The quadrupole moment Θ_xx of dichlorocarbene from density matrices under an energy cap

Dichlorocarbene, CCl₂, lies in the yz plane, with z pointing from C along the bisector of its two equal bonds. It has C–Cl = 1.74 Å and ∠ClCCl = 109°. Ĥ is the Coulomb Hamiltonian of 10 electrons (30 more are frozen) in 8 orbitals: 8a₁² 2b₁² 2a₂² 7b₂² 9a₁² of Hartree–Fock (RHF) in cc-pVDZ, and the 3 virtual combinations closest to the STO-3G space. Its rounded integrals define a finite-basis problem, not the continuum one. Energies are in mEh, with totals counted from E(RHF) = −956.763 Eh. The Fock levels are 8a₁ −580 (74% on Cl), 2b₁ −552 (85% on Cl), 2a₂ −485 (100% on Cl), 7b₂ −470 (100% on Cl), 9a₁ −406 (54% on C), 3b₁ 102 (85% on C), 10a₁ 284 (54% on C) and 8b₂ 343 (62% on C). Percentages are uncertified weights of orbitals on sets of like atoms and, below, of vectors in excitations i → a of the RHF determinant (only the largest are listed).

ψ is the lowest of 318 ¹A₁ states (in C₂v), and A is the quadrupole moment Θ_xx, ½Σq(3x² − r²) over all charges q, about the centre of nuclear charge (in ea₀²). Operators are projected on these states. Enclose ⟨A⟩ in ψ by semidefinite programs over the 319 elements of the one- and two-electron density matrices, given the electron number N, the spin S and an upper bound U on the energy. Bounds are rounded outwards. Widths are taken from the printed bounds; other table entries, intermediate steps and diagnostics use unrounded values.

The one-electron matrix of A has the rounded eigenvalues 0.06, 2.02, 2.04, 2.1, 2.72, 3.44, 4.39, 4.75, and the nuclei and frozen electrons add −29.92. Filling the unrounded ones from either end with 5 pairs gives A₋ = −12.1 ≤ A ≤ A₊ = 4.9. Shell by shell, RHF gives −29.924 (nuclei and frozen electrons) + 2×3.736 (8a₁) + 2×1.201 (2b₁) + 2×2.040 (2a₂) + 2×4.747 (7b₂) + 2×3.902 (9a₁) ≈ 1.33. Every state has ⟨O†O⟩ ≥ 0 for O ~ aa (D), a†a† (Q) and a†a (G), and ⟨O†O + OO†⟩ ≥ 0 for aaa (T1) and a†aa (T2). For O ~ a†a that keep its spin and spatial symmetry, the eigenstate ψ also obeys 5 Brillouin equations ⟨[Ĥ, O]⟩ = 0 (B) and, being the lowest, stability, ⟨[O†, [Ĥ, O]]⟩ ≥ 0 (St). So ⟨A⟩ lies between the extremes of A over all density matrices that pass these tests and have ⟨Ĥ⟩ ≤ U; no gap is needed. With U = −26.36, from full CI, verified dual solutions give these intervals, whose widths are in units of 0.212, the distance from RHF's 1.327 to the uncertified true 1.115:
conditions | largest block | seconds | energy ≥ | ⟨A⟩ | width
D and occupations ≤ 2 | 13 | 0.18 | −4467 | [−11.7, 4.9] | 78
DQ | 13 | 0.22 | −101 | [−2.1, 1.9] | 19
DQG | 18 | 0.55 | −29.1 | [0.85, 1.33] | 2.3
DQG + B | 18 | 0.55 | −29.1 | [0.94, 1.20] | 1.2
DQG + T1 + T2 | 132 | 18 | −26.47 | [1.067, 1.161] | 0.44
DQG + T1 + T2 + B | 132 | 18 | −26.47 | [1.089, 1.137] | 0.23

B removes 46% of the DQG width. It cannot raise the energy bound, since the relaxed set is closed under orbital rotations. T1 and T2 take the distance from that bound to U from 2.74 to 0.11, for which a square-root law predicts a width of 0.48×√(0.11/2.74) ≈ 0.096; it is 0.094. Keeping occupations between 0 and 2, DQG + B gives [0.85, 1.22] without D, [0.61, 1.25] without Q and [−2.0, 1.4] without G.

On states of this N and S, with the squares O†O sorted by O's spin, the DQG certificates read, with rounded multipliers, A − 0.85 ⪰ 0.0463(U − Ĥ) + squares, whose mean in ψ includes 49% from singlet G, 25% from singlet Q and 9.0% from triplet G; and 1.33 − A ⪰ 0.0431(U − Ĥ) + squares, whose mean in ψ includes 46% from singlet G, 22% from singlet Q and 15% from triplet G. DQG's extreme one-electron density matrices (uncertified) differ most in:
element | of A | at the minimum | in ψ | at the maximum
2b₁–3b₁ | 0.97 | −0.163 | −0.081 | 0.009
3b₁ | 0.88 | 0.096 | 0.050 | 0.035
9a₁ | 3.9 | 1.932 | 1.959 | 1.968
7b₂–8b₂ | 0.11 | −0.023 | −0.006 | 0.009
The minimum has |⟨[Ĥ, O]⟩| = 80 for the rotation of 2b₁ into 3b₁, and a violated doublet T2 condition, led by a†(10a₁) a(8b₂) a(9a₁). The maximum has |⟨[Ĥ, O]⟩| = 88 for the rotation of 2b₁ into 3b₁, and a violated doublet T2 condition, led by a†(8b₂) a(8b₂) a(9a₁).

Looser caps give these intervals, beside the extremes over genuine states under the same cap:
cap U | all ¹A₁ states (uncertified) | DQG | DQG + B | DQG + B + St
none | – | [−12.1, 4.9] | [−11.8, 4.9] | [−8.9, 4.9]
0 (RHF) | [0.3, 1.8] | [0.1, 1.9] | [0.3, 1.4] | [0.3, 1.4]
−25.3 (CISD) | [0.97, 1.26] | [0.80, 1.37] | [0.91, 1.22] | [0.91, 1.22]
−26.36 (full CI) | [1.101, 1.130] | [0.85, 1.33] | [0.94, 1.20] | [0.94, 1.20]

Under the RHF cap, DQG + B gives a narrower interval than perfect knowledge of which density matrices belong to states would. With no cap, B and St leave 81% of DQG's interval, and B alone 98%. The RHF value, 1.3268, is first excluded by DQG + B, and DQG + T1 + T2 + B proves that correlation in this space lowers ⟨A⟩ by 0.189 to 0.238 ea₀². ⟨A⟩ is positive, as DQG is the first to prove.